Three-spin clusters in a Heisenberg magnet on a square pyramid

Site i has spin sᵢ and spin vector Sᵢ (ħ = 1). Enclose the lowest eigenvalue E₀ of
  (a) H = 3S₁·S₂ + 3S₁·S₄ + S₁·S₅ + 3S₂·S₃ + S₂·S₅ + 3S₃·S₄ + S₃·S₅ + S₄·S₅, with all spins 1/2
  (b) H = S₁·S₂ + 3S₁·S₄ + 2S₁·S₅ + 3S₂·S₃ + 2S₂·S₅ + 3S₃·S₄ + S₃·S₅ + S₄·S₅, with all spins 1/2

Bounds are rounded outwards (lower ones down, upper ones up). Percentages come from the rounded numbers as printed.

(a) Giving each term its own lowest eigenvalue, E₀ ≥ −12. On the doublets of three spins ½, the swaps 2Sᵢ·Sⱼ + ½ act as reflections in mirrors 60° apart. So a cluster with couplings u, v, w has the levels −(u + v + w)/4 ± R/2, with R² = u² + v² + w² − uv − uw − vw, and a quartet at (u + v + w)/4. Split H into these parts:
  (5/2)S₁·S₂ + (5/2)S₁·S₄ has R² = 25/4 + 25/4 − 25/4 = 25/4, minimum −5/2
  (1/2)S₁·S₂ + (1/2)S₁·S₅ + (1/2)S₂·S₅ has R² = 1/4 + 1/4 + 1/4 − 1/4 − 1/4 − 1/4 = 0, minimum −3/8
  (1/2)S₁·S₄ + (1/2)S₁·S₅ + (1/2)S₄·S₅ has R² = 0, minimum −3/8
  (5/2)S₂·S₃ + (5/2)S₃·S₄ has R² = 25/4, minimum −5/2
  (1/2)S₂·S₃ + (1/2)S₂·S₅ + (1/2)S₃·S₅ has R² = 0, minimum −3/8
  (1/2)S₃·S₄ + (1/2)S₃·S₅ + (1/2)S₄·S₅ has R² = 0, minimum −3/8
The shared terms add up: 5/2 + 1/2 = 3 for S₁·S₂, S₁·S₄, S₂·S₃, S₃·S₄; 1/2 + 1/2 = 1 for S₁·S₅, S₂·S₅, S₄·S₅, S₃·S₅. So E₀ ≥ −13/2 = −6.5.

For an upper bound, take the state with
  S₂ + S₄ (spin 1) and S₁ + S₃ (spin 1) coupled to spin 0, with scalar product −2
  S₅ᶻ = 1/2
In a group of sites at its largest spin p, Sᵢ acts as sᵢ/p times the group's spin, and an inner bond gives sᵢsⱼ. A bond between separate factors of the state gives ⟨Sᵢᶻ⟩⟨Sⱼᶻ⟩. This gives ⟨H⟩ = 3·(−1/2) + 3·(−1/2) + 3·(−1/2) + 3·(−1/2) = −6.

Hence −6.5 ≤ E₀ ≤ −6, a gap of 8.3% of the trial energy's depth below the spectrum's mean (at 0). Numerically (uncertified) E₀ ≈ −6.0000, so the lower bound has all of the slack.

(b) Term by term, E₀ ≥ −12. Split H into these parts:
  S₁·S₂ + S₁·S₅ + S₂·S₅ has R² = 1 + 1 + 1 − 1 − 1 − 1 = 0, minimum −3/4
  2S₁·S₄ + (3/2)S₃·S₄ has R² = 4 + 9/4 − 3 = 13/4, minimum −7/8 − √13/4
  S₁·S₄ + S₁·S₅ + S₄·S₅ has R² = 0, minimum −3/4
  2S₂·S₃ + (3/2)S₃·S₄ has R² = 13/4, minimum −7/8 − √13/4
  S₂·S₃ + S₂·S₅ + S₃·S₅ has R² = 0, minimum −3/4
Here 1 + 1 = 2 for S₁·S₅, S₂·S₅; 2 + 1 = 3 for S₁·S₄, S₂·S₃; 3/2 + 3/2 = 3 for S₃·S₄. So E₀ ≥ −4 − √13/2 ≥ −5.8028.

For an upper bound, take 2a − b, where a = (1,4)(2,3), b = (1,2)(3,4) are products of singlets (↑↓ − ↓↑)/√2, with the free spin up. Between two of them, Sᵢ·Sⱼ is −3/4 or 3/4 times the overlap if their bonds link i to j in an odd or even number of steps, and otherwise 0. So
  ⟨a|H|a⟩ = (3/4)(−3 − 3) = −9/2
  ⟨a|b⟩ = −1/2, ⟨a|H|b⟩ = (−3/8)(−1 − 3 − 3 − 3) = 15/4
  ⟨b|H|b⟩ = (3/4)(−1 − 3) = −3
and ⟨H⟩ = [4·(−9/2) − 4·(15/4) − 3]/[4 − 4·(−1/2) + 1] = −36/7 ≤ −5.1428.

Hence −5.8028 ≤ E₀ ≤ −5.1428, a gap of 13% of the trial energy's depth below the spectrum's mean (at 0). Numerically E₀ ≈ −5.2100, so the lower bound has 90% of the slack.